Sum-rule bounds on the polarizability of CCl⁺

CCl⁺ has a bond of 1.54 Å, with z pointing from C to Cl. Ĥ is the Coulomb Hamiltonian of 8 electrons (14 more are frozen) in 8 orbitals: 6σ² 2π⁴ 7σ² of Hartree–Fock (RHF) in aug-cc-pVDZ, and the 4 virtual combinations spanning their coupled response to an electric field along z. Its rounded integrals define a finite-basis problem, not the continuum one. Energies are in Eh, with totals counted from E(RHF) = −496.912 Eh. The Fock levels are 6σ −1.125 (65% on Cl), 2π −0.874 (84% on Cl), 7σ −0.838 (82% on C), v₁ −0.237, v₂ 0.008 and v₃ 0.296. Percentages are uncertified weights of orbitals on atoms and, below, of vectors in excitations i → a of the RHF determinant (only the largest are listed).

ψ is the lowest of 492 ¹A₁ states (in C₂v). An excited state n, at ω above it, has strength s = |⟨n|Z|ψ⟩|², where Z sums the electrons' coordinates. Bound α_zz = 2Σs/ω in atomic units, from the sums m_k = Σsωᵏ, which are expectation values in ψ, and a sharp floor under ω. Bounds are rounded outwards. Widths are taken from the printed bounds; other table entries, intermediate steps and diagnostics use unrounded values.

Z takes ψ into 491 excited ¹A₁ states, as 48% 2π → v₁, 34% 7σ → v₂ and 6.3% 6σ → v₂. The lowest (95% 2π → v₁) has ω ≥ Δ = 0.319. Both ψ and Δ come from an untimed diagonalization, and are then verified. The sums are m₀ = 6.85156, m₁ = 4.04531, m₂ = 2.51243 and m₃ = 1.68949. Putting every ω at Δ gives Unsöld's α_zz ≤ 2m₀/Δ = 13.703/0.319 ≈ 43.0. The mean is a₁ = m₁/m₀ = 0.59042, so by convexity α_zz ≥ 13.703/0.59042 ≈ 23.2. With the variance b₁² = m₂/m₀ − a₁² ≈ 0.01810, the worst case is a 2×2 matrix with elements a₁, b₁ and a* that has one level at Δ. That needs a* = 0.319 + 0.01810/(0.59042 − 0.319) ≈ 0.3857, so α_zz ≤ 13.703/(0.59042 − 0.01810/0.3857) ≈ 25.3. From m₃ the true element is a₂ ≈ 1.072, and 13.703/(0.59042 − 0.01810/1.072) ≈ 23.89 is a lower bound again. In general the sums through m_2k fix k Lanczos steps, and α_zz = 2m₀/(a₁ − b₁²/(a₂ − b₂²/…)). As the derivatives of 1/ω alternate in sign, this is too low when cut off after a_k (Gauss), and too high when closed by the a* that puts a pole at Δ (Radau):
k | a_k | b_k | a* | α_zz ≥ | ≤ | width/middle
1 | 0.5904 | 0.1345 | 0.3857 | 23.2 | 25.3 | 8.7%
2 | 1.072 | 0.6251 | 0.8885 | 23.89 | 24.40 | 2.1%
3 | 2.175 | 0.7204 | 0.7223 | 24.034 | 24.130 | 0.40%
4 | 2.202 | 1.037 | 1.046 | 24.056 | 24.082 | 0.11%
5 | 2.191 | 1.098 | 1.372 | 24.0637 | 24.0724 | 0.036%
6 | 2.628 | 1.189 | 1.445 | 24.0666 | 24.0698 | 0.013%

The 6 steps take 2 ms. At k = 2, Gauss puts the rounded strengths 6.416 at 0.555 and 0.436 at 1.107, and Radau 0.687 at 0.319, 6.098 at 0.610 and 0.067 at 1.622. The uncertified spectrum's main lines are 0.754 at 0.441 (71% 2π → v₁), 4.64 at 0.549 (60% 7σ → v₂) and 0.712 at 0.764 (40% 2π 7σ → v₁ v₂). Radau's pole at Δ gives 18% of its bound, but that level is dark. The upper side has 65% of the unrounded slack. The oscillator strengths sum to 2m₁ = 8.09, against 8 active electrons.

For comparison, coupled Hartree–Fock with all electrons and all of aug-cc-pVDZ gives α_zz = 23.6 (uncertified). At a frequency ν < 0.319, 2/ω becomes 1/(ω − ν) + 1/(ω + ν). At k = 6, the ν² coefficient of α_zz lies in [80.19, 80.54], and α_zz(ν) in:
ν | k = 1 | k = 2 | k = 6
0.096 | [23.8, 26.5] | [24.60, 25.33] | [24.8309, 24.8382]
0.19 | [25.8, 31.4] | [26.9, 29.0] | [27.394, 27.437]
0.29 | [30.5, 69.7] | [32.6, 50.8] | [33.7, 34.9]

Changing C–Cl from 1.54 Å, with new orbitals:
C–Cl | Δ | m₀ | a₁ | b₁ | α_zz at k = 1 | at k = 6
1.30 Å | 0.397 | 5.856 | 0.6443 | 0.128 | [18.1, 19.3] | [18.7084, 18.7087]
1.80 Å | 0.266 | 7.906 | 0.5328 | 0.136 | [29.6, 33.1] | [30.785, 30.797]

So α_zz rises at each step from 1.30 Å to 1.80 Å.